Three qubits on a chain with Heisenberg exchange, and one mode with bond coupling

With Pauli matrices X, Y, Z and an untruncated oscillator a, in units of a's quantum,
H = 0.5(Z₁ + Z₂ + Z₃) + 0.5(X₁X₂ + Y₁Y₂ + Z₁Z₂ + X₂X₃ + Y₂Y₃ + Z₂Z₃) + a†a + 0.2(X₁X₂ + Y₁Y₂ + Z₁Z₂ − X₂X₃ − Y₂Y₃ − Z₂Z₃)(a + a†).
Bound the ground energy E from below, by sums of squares and by constraints on the ground state's moments.

Bounds are rounded outwards (lower ones down, upper ones up). Gaps and percentages come from the printed numbers, unless stated otherwise.

H is real and commutes with Z₁Z₂Z₃ and the relabelling (3 → 1, 1 → 3, a → −a). A Ritz state with up to 8 quanta gives E ≤ −2.6799657, which is S ≈ 0.180 below the uncoupled level at −2.500. Dropping the square A†A with A = 0.2(X₁X₂ + Y₁Y₂ + Z₁Z₂ − X₂X₃ − Y₂Y₃ − Z₂Z₃) + a leaves −0.24 + 0.5(Z₁ + Z₂ + Z₃) + 0.58(X₁X₂ + Y₁Y₂ + Z₁Z₂ + X₂X₃ + Y₂Y₃ + Z₂Z₃) + 0.08(X₁X₃ + Y₁Y₃ + Z₁Z₃), so E ≥ −2.9800, a gap of 1.7 S.

Any other squares A†A may be dropped too, if what remains acts on the qubits alone. Letting A combine a, a† and qubit operators of the same symmetry gives −2.6977, closing 94% of that gap. Further terms in A, the best pair first, with the runners-up in brackets:
X₁X₃a and X₁X₃a†: −2.6818, 99% closed (in their place, the pair with Y₁Y₃a would reach about −2.6818 and that with X₁Z₂X₃a −2.6818).

Pruned and rounded, such a certificate is H = R + Σ Qᵢⱼvᵢ†vⱼ, with Q positive semidefinite and given by its lower triangle:
v = (X₁X₂ − X₂X₃, Z₁Z₂ − Z₂Z₃, i(X₁Y₂Z₃ − Z₁Y₂X₃), a, a†, X₁X₃a, X₁X₃a†),
Q = [0.041; 0.003, 0.253; 0.003, −0.252, 0.253; 0.1, 0.108, −0.092, 0.456; 0, 0.092, −0.092, 0, 0.042; −0.1, 0.092, −0.108, −0.041, 0, 0.46; 0, 0.092, −0.092, 0, 0.041, 0, 0.042].
Expanding reproduces H's terms with oscillators, here up to adjoints and relabelling:
X₁X₂a: 0.1 + 0.1 = 0.2
Y₁Y₂a: 0.108 + 0.092 = 0.2
Z₁Z₂a: 0.108 + 0.092 = 0.2
a†a: 0.456 + 0.042 + 0.46 + 0.042 = 1
iX₁Y₂Z₃a: 0.092 − 0.092 = 0
iX₁Z₂Y₃a: −0.092 + 0.092 = 0
X₁X₃a†a: −2·0.041 + 2·0.041 = 0
What remains is R = −1.178 + 0.5(Z₁ + Z₂ + Z₃) − 0.004(X₁X₂ + X₂X₃) + 0.506(Y₁Y₂ + Z₁Z₂ + Y₁Y₃ + Z₁Z₃ + Y₂Y₃ + Z₂Z₃), whose lowest eigenvalue gives E ≥ −2.69. This short version closes 97% of the first gap.

Allowing every A that is linear in the oscillator is the same as minimizing ⟨H⟩ over moments of degree 2 with all ⟨A†A⟩ ≥ 0, and gives −2.6818. An eigenstate also has ⟨[H, O]⟩ = 0, which that optimum violates. Of the most violated cases, these four gain most, with shares from unrounded bounds:
[H, Z₁Z₂a] = −0.2 + 0.2(X₁X₂ + Y₁Y₂ + Z₁Z₃) − 0.2i(Z₁X₂Y₃ − Z₁Y₂X₃) − Z₁Z₂a + i(Z₁X₂Y₃a − Z₁Y₂X₃a) − 0.4i(Z₁X₂Y₃a² + Z₁X₂Y₃a†a − Z₁Y₂X₃a² − Z₁Y₂X₃a†a) has the mean 0.0064. Imposed alone, it closes 3.1% of what is left.
[H, Z₁a] = −0.2Z₂ + 0.2i(X₁Y₂ − Y₁X₂) + 0.2(Z₁X₂X₃ + Z₁Y₂Y₃ + Z₁Z₂Z₃) − Z₁a + i(X₁Y₂a − Y₁X₂a) + 0.4i(X₁Y₂a² + X₁Y₂a†a − Y₁X₂a² − Y₁X₂a†a) has the mean −0.0064. Imposed alone, it closes 3.1% of what is left.
[H, X₁X₂a] = −0.2 + 0.2(Y₁Y₂ + Z₁Z₂ + X₁X₃) − 0.2i(X₁Y₂Z₃ − X₁Z₂Y₃) − X₁X₂a + i(X₁Y₂a + Y₁X₂a) + i(X₁Y₂Z₃a − X₁Z₂Y₃a) − 0.4i(X₁Y₂Z₃a² + X₁Y₂Z₃a†a − X₁Z₂Y₃a² − X₁Z₂Y₃a†a) has the mean 0.0064. Imposed alone, it closes 2.9% of what is left.
[H, Y₁Y₂a] = −0.2 + 0.2(X₁X₂ + Z₁Z₂ + Y₁Y₃) + 0.2i(Y₁X₂Z₃ − Y₁Z₂X₃) − i(X₁Y₂a + Y₁X₂a) − Y₁Y₂a − i(Y₁X₂Z₃a − Y₁Z₂X₃a) + 0.4i(Y₁X₂Z₃a² + Y₁X₂Z₃a†a − Y₁Z₂X₃a² − Y₁Z₂X₃a†a) has the mean 0.0064. Imposed alone, it closes 2.9% of what is left.
A ground state has ⟨O†[H, O]⟩ ≥ 0 as well, since O cannot lower its energy. One case limits the fourth moment:
O = a²: ⟨0.4(X₁X₂a†²a + Y₁Y₂a†²a + Z₁Z₂a†²a − X₂X₃a†²a − Y₂Y₃a†²a − Z₂Z₃a†²a) + 2a†²a²⟩ ≤ 0.

In the table O runs over the products whose commutator fits the degree, and ⟨Oᵢ†[H, Oⱼ]⟩ is a positive matrix.
constraints | moments | lower bound | gap/S | time
degree 2: squares | 59 | −2.6818 | 0.010 | 30 ms
and [H, O] | 59 | −2.68089 | 0.0051 | 30 ms
and O†[H, O] | 59 | −2.68089 | 0.0051 | 0.1 s
degree 4: squares alone | 137 | −2.6818 | 0.010 | 0.2 s
and O†[H, O] for O = a² | 137 | −2.679979 | 7.4e-5 | 0.1 s
and [H, O] | 137 | −2.6799737 | 4.4e-5 | 0.1 s
and O†[H, O] | 137 | −2.6799698* | 2.3e-5 | 3 s
*Proved, but the solver was too inaccurate to tell whether these constraints give more.
Squares of degree 4 alone gain nothing, as their quartic terms cannot cancel. The solver's residuals are bounded with the ground state's ‖aᵏψ‖ ≤ 1.2ᵏ, which follows from taking those powers for O. Maximizing ⟨H⟩ under the last row's constraints gives E ≤ −2.6799620 with no trial state.

With ⟨H⟩ held below the Ritz bound, the sixth row encloses these moments of the equal mixture of ground states:
moment | first row's optimum (uncertified) | proved
⟨Z₁⟩ | −0.623 | [−0.6246, −0.6245]
⟨Z₂⟩ | 0.247 | [0.2490, 0.2492]
⟨X₁X₂⟩ | −0.623 | [−0.6246, −0.6245]
⟨Y₁Y₂⟩ | −0.623 | [−0.6246, −0.6245]
⟨Z₁Z₂⟩ | −0.623 | [−0.6246, −0.6245]
⟨X₁X₂a⟩ | −0.174 | [−0.1694, −0.1693]
⟨Y₁Y₂a⟩ | −0.174 | [−0.1694, −0.1693]
⟨Z₁Z₂a⟩ | −0.174 | [−0.1694, −0.1693]
⟨a²⟩ | 0.209 | [0.2031, 0.2032]